Bounds on the lowest ²Σ⁺, ⁴Π and ²Π levels of BeHe³⁺ at R = 0.8 bohr

Three electrons move in the continuum around fixed nuclei: Be and He are a distance R apart, where R = 0.8. In atomic units Ĥ = h₁ + h₂ + h₃ + 1/r₁₂ + 1/r₁₃ + 1/r₂₃, with h = −∇²/2 − 4/r_Be − 2/r_He. Energies omit the nuclear repulsion, 8/0.8 = 10. The point group is C∞v, of whose rotations about the z axis only multiples of 45° are used to sort the states. In each of the sectors ²Σ⁺ (totally symmetric), ⁴Π (transforming like x) and ²Π, the levels are E₀ ≤ E₁ ≤ …, with each multiplet counted once. Enclose E₀.

Bounds are rounded outwards (lower ones and ρ down, upper ones up). Percentage gaps come from the printed numbers.

The simplest bound unites the centres. With the hydrogen-like g_A = −∇²/2 − 6/r_A, h = (2/3)g_Be + (1/3)g_He, so dropping the repulsion and filling each g's shells gives at least −40.5 for doublets (1s² 2s) and −27 for quartets (1s 2s 2p). The states of h below −0.89 are counted by the eigenvalues above 1 of its Birman–Schwinger kernel. Expanding that in 1300 Sturmians, with a bound on the rest, shows that eigenvalue number 31 is at most 0.928, so there are only 30: 10×σ + 6×π + 3×δ + φ. Gaussian orbitals |i⟩ approximate those, and 7×σ + 4×π + δ more allow for correlation. Bounds on their residuals prove h ≥ Σ eᵢ|i⟩⟨i| − 0.89(1 − P), where P projects on all 47. These are the main ones used below, with their radius about the centre of charge, their mean inverse distance from each kind of centre (which shows where they sit) and their e:

orbital | √⟨r²⟩ | ⟨1/r_Be⟩ | ⟨1/r_He⟩ | e
1σ | 0.484 | 3.92 | 1.39 | −10.601
2σ | 0.826 | 1.50 | 2.39 | −5.542
1π | 1.09 | 1.19 | 1.01 | −3.791
3σ | 1.45 | 1.12 | 0.72 | −3.304
4σ | 2.1 | 0.65 | 0.81 | −2.201
5σ | 1.7 | 0.78 | 0.82 | −2.168
2π | 1.8 | 0.68 | 0.70 | −2.043
1δ | 2.0 | 0.61 | 0.59 | −1.897
3π | 2.5 | 0.57 | 0.52 | −1.787
4π | 3.7 | 0.38 | 0.39 | −1.141
1φ | 3.2 | 0.36 | 0.36 | −1.104

Without repulsion a configuration has its bare energy, the sum of its e. Bazley's projection restores part of the repulsion: by Cauchy–Schwarz, 1/r₁₂ is at least the operator that is (Q r₁₂ Q)⁻¹ on a set Q of orbital pairs and 0 elsewhere. With the three projected repulsions kept together, a state with an electron outside P is only known to lie above the other two electrons' bound plus that electron's −0.89. That is a ceiling on the bounds, at −19.030 − 0.89 = −19.920 for doublets and −15.058 − 0.89 = −15.948 for quartets. With all pairs in Q, the sectors with the lowest bounds are:

sector | lowest configuration | bare | configurations | E₀ ≥
²Σ⁺ | (1σ)² 2σ | −10.601 − 10.601 − 5.542 = −26.744 | 4105 | −22.305
²Π | (1σ)² 1π | −10.601 − 10.601 − 3.791 = −24.993 | 5868 | −20.915
²Δ | (1σ)² 1δ | −10.601 − 10.601 − 1.897 = −23.099 | 4265 | ceiling
²Φ | (1σ)² 1φ | −10.601 − 10.601 − 1.104 = −22.306 | 2778 | ceiling
⁴Π | 1σ 2σ 1π | −10.601 − 5.542 − 3.791 = −19.934 | 2785 | −17.085
⁴Σ⁺ | 1σ 2σ 3σ | −10.601 − 5.542 − 3.304 = −19.447 | 1767 | −16.934
⁴Σ⁻ | 1σ (1π)² | −10.601 − 3.791 − 3.791 = −18.183 | 1342 | ceiling
⁴Δ | 1σ 2σ 1δ | −10.601 − 5.542 − 1.897 = −18.040 | 1991 | ceiling
⁴Φ | 1σ 2σ 1φ | −10.601 − 5.542 − 1.104 = −17.247 | 1285 | ceiling

The next bare energies in ²Σ⁺ are (1σ)² 3σ at −24.506, (1σ)² 4σ at −23.403 and (1σ)² 5σ at −23.370. The next bare energies in ⁴Π are 1σ 2σ 2π at −18.186, 1σ 2σ 3π at −17.930 and 1σ 1π 3σ at −17.696. The next bare energies in ²Π are (1σ)² 2π at −23.245, (1σ)² 3π at −22.989 and (1σ)² 4π at −22.343. With Q limited to pairs of the lowest orbitals (56 s in all), the ceiling and the first two levels' bounds are:

orbitals | ²Σ⁺ ceiling | E₀ ≥ | E₁ ≥ | ⁴Π ceiling | E₀ ≥ | E₁ ≥ | ²Π ceiling | E₀ ≥ | E₁ ≥
2 | −20.246 | −22.840 | −22.661 | −16.059 | −18.961 | −17.698 | −20.246 | −23.148 | −21.400
4 | −20.238 | −22.831 | −22.653 | −16.059 | −17.317 | −17.213 | −20.238 | −21.392 | −21.343
5 | −20.200 | −22.783 | −21.512 | −16.048 | −17.300 | −17.202 | −20.200 | −21.354 | −21.298
7 | −20.190 | −22.735 | −21.102 | −16.028 | −17.278 | −17.182 | −20.190 | −21.344 | −21.287
13 | −20.186 | −22.728 | −21.094 | −16.027 | −17.245 | −16.279 | −20.186 | −21.259 | −20.438
17 | −20.173 | −22.701 | −21.068 | −16.018 | −17.235 | −16.270 | −20.173 | −21.245 | −20.425
30 | −20.167 | −22.693 | −21.056 | −16.017 | −17.223 | −16.079 | −20.167 | −21.230 | −20.212
39 | −20.112 | −22.586 | −20.972 | −15.990 | −17.156 | −16.045 | −20.112 | −21.138 | −20.150
47 | −19.920 | −22.305 | −20.749 | −15.948 | −17.085 | −15.993 | −19.920 | −20.915 | −19.950

For a normalized ψ of K symmetrized correlated Gaussians, λ = ⟨Ĥ⟩ is an upper bound and r = (Ĥ − λ)ψ is the residual. If λ < ρ ≤ E₁, then (Ĥ − E₀)(Ĥ − ρ) ≥ 0, which gives Temple's E₀ ≥ λ − ‖r‖²/(ρ − λ). Even with half its kinetic energy, h is certified to stay above −19.1. So with T the electrons' kinetic energy and any s > 0, Ĥ + c ≥ (T + s)/2 for c = 57.3 + s/2. Dividing the product by Ĥ + c discounts the residual's short wavelengths, and gives the weighted bound E₀ ≥ λ − μ(ρ + c)/(ρ − λ) for a certified μ ≥ 2⟨r|(T + s)⁻¹|r⟩. Both norms are rounded up far enough to cover the rounding of λ.

²Σ⁺ has ρ = −20.749, s = 20 and c = 67.3:

K | λ | ‖r‖² | μ | Temple's bound | weighted bound | seconds
4 | −21.712 | 94.4 | 0.440 | −119.8 | −42.982 | 0.3
8 | −21.922 | 90.9 | 0.343 | −99.5 | −35.535 | 0.7
16 | −22.060 | 47.1 | 0.113 | −58.0 | −26.073 | 1.4
32 | −22.116 | 30.7 | 0.0348 | −44.6 | −23.302 | 3.3
64 | −22.131 | 15.8 | 0.00812 | −33.6 | −22.405 | 11
128 | −22.1347 | 7.69 | 0.00181 | −27.69 | −22.1956 | 35
256 | −22.1354 | 3.77 | 0.000340 | −24.86 | −22.1469 | 140

In the last row ρ − λ = 1.3864, so the weighted bound subtracts 0.000340·46.551/1.3864 ≤ 0.0115.

⁴Π has ρ = −15.993, s = 20 and c = 67.3 (its Gaussians also reach ⁴Φ, which Bazley's bound puts above −15.948):

K | λ | ‖r‖² | μ | Temple's bound | weighted bound | seconds
4 | −16.636 | 63.3 | 0.349 | −115.1 | −44.484 | 0.3
8 | −16.893 | 47.0 | 0.205 | −69.2 | −28.580 | 0.8
16 | −17.002 | 34.2 | 0.0761 | −50.9 | −20.872 | 2.3
32 | −17.044 | 21.0 | 0.0249 | −37.1 | −18.260 | 6.2
64 | −17.055 | 12.5 | 0.00662 | −28.9 | −17.375 | 20
128 | −17.0584 | 5.65 | 0.00180 | −22.37 | −17.1451 | 65
256 | −17.0591 | 3.76 | 0.000416 | −20.59 | −17.0792 | 250

In the last row ρ − λ = 1.0661, so the weighted bound subtracts 0.000416·51.307/1.0661 ≤ 0.0201.

²Π has ρ = −19.95, s = 20 and c = 67.3 (its Gaussians also reach ²Φ, which Bazley's bound puts above −19.920):

K | λ | ‖r‖² | μ | Temple's bound | weighted bound | seconds
4 | −20.483 | 81.5 | 0.315 | −173.4 | −48.467 | 0.3
8 | −20.665 | 46.5 | 0.133 | −85.7 | −29.473 | 0.8
16 | −20.736 | 33.4 | 0.0510 | −63.3 | −23.809 | 2.1
32 | −20.760 | 22.0 | 0.0172 | −48.0 | −21.766 | 5.9
64 | −20.767 | 12.8 | 0.00521 | −36.5 | −21.069 | 19
128 | −20.7696 | 8.16 | 0.00140 | −30.73 | −20.8505 | 67
256 | −20.7701 | 4.38 | 0.000399 | −26.12 | −20.7932 | 240

In the last row ρ − λ = 0.8201, so the weighted bound subtracts 0.000399·47.35/0.8201 ≤ 0.0231.

Here are the lower bounds together. In brackets is each one's gap to the best upper bound, relative to the ionization energy (the ion's ground energy, from a separate trial function, less this level's upper bound: −18.902 + 22.135 = 3.233 for ²Σ⁺, −18.902 + 20.770 = 1.868 for ²Π) and the mean electron repulsion (2.667 for ⁴Π).

method | ²Σ⁺ | ⁴Π | ²Π
united centres | −40.5 (568%) | −27 (373%) | −40.5 (1056%)
bare | −26.744 (143%) | −19.934 (108%) | −24.993 (226%)
Bazley, 47 orbitals | −22.305 (5.2%) | −17.085 (0.97%) | −20.915 (7.8%)
Temple | −24.86 (84%) | −20.59 (132%) | −26.12 (286%)
weighted | −22.1469 (0.36%) | −17.0792 (0.75%) | −20.7932 (1.2%)
E₀ ∈ | [−22.1469, −22.1354] | [−17.0792, −17.0591] | [−20.7932, −20.7701]

⁴Π − ²Σ⁺ is in [5.0562, 5.0878], and the first row whose bound on ⁴Π proves that order is "bare". ²Π − ²Σ⁺ is in [1.3422, 1.3768], and the first row whose bound on ²Π proves that order is "Bazley, 47 orbitals". Adding 10 for the centres puts ²Σ⁺ above −12.147, at least 3.450 above separated ground-state Be²⁺ + He⁺ (at most −(4 − 5/16)² − 2 ≤ −15.597, by a screened 1s² trial function). The lowest doublet is ²Σ⁺, as the same methods give ²Π ≥ −20.7932 and at least −19.920 in every other sector. The lowest quartet is ⁴Π, as the same methods give ⁴Σ⁺ ≥ −16.934 and at least −15.948 in every other sector. The last trial functions have these means, which are not bounds (Σ runs over the electrons or their pairs, and equivalent centres are averaged):

state | kinetic energy | r₁₂ | Σ1/rᵢⱼ | Σ1/r_Be | Σ1/r_He
²Σ⁺ | 17.490 | 0.967 | 4.296 | 8.530 | 4.901
⁴Π | 14.092 | 1.35 | 2.667 | 6.216 | 4.477
²Π | 14.990 | 1.19 | 3.790 | 8.038 | 3.699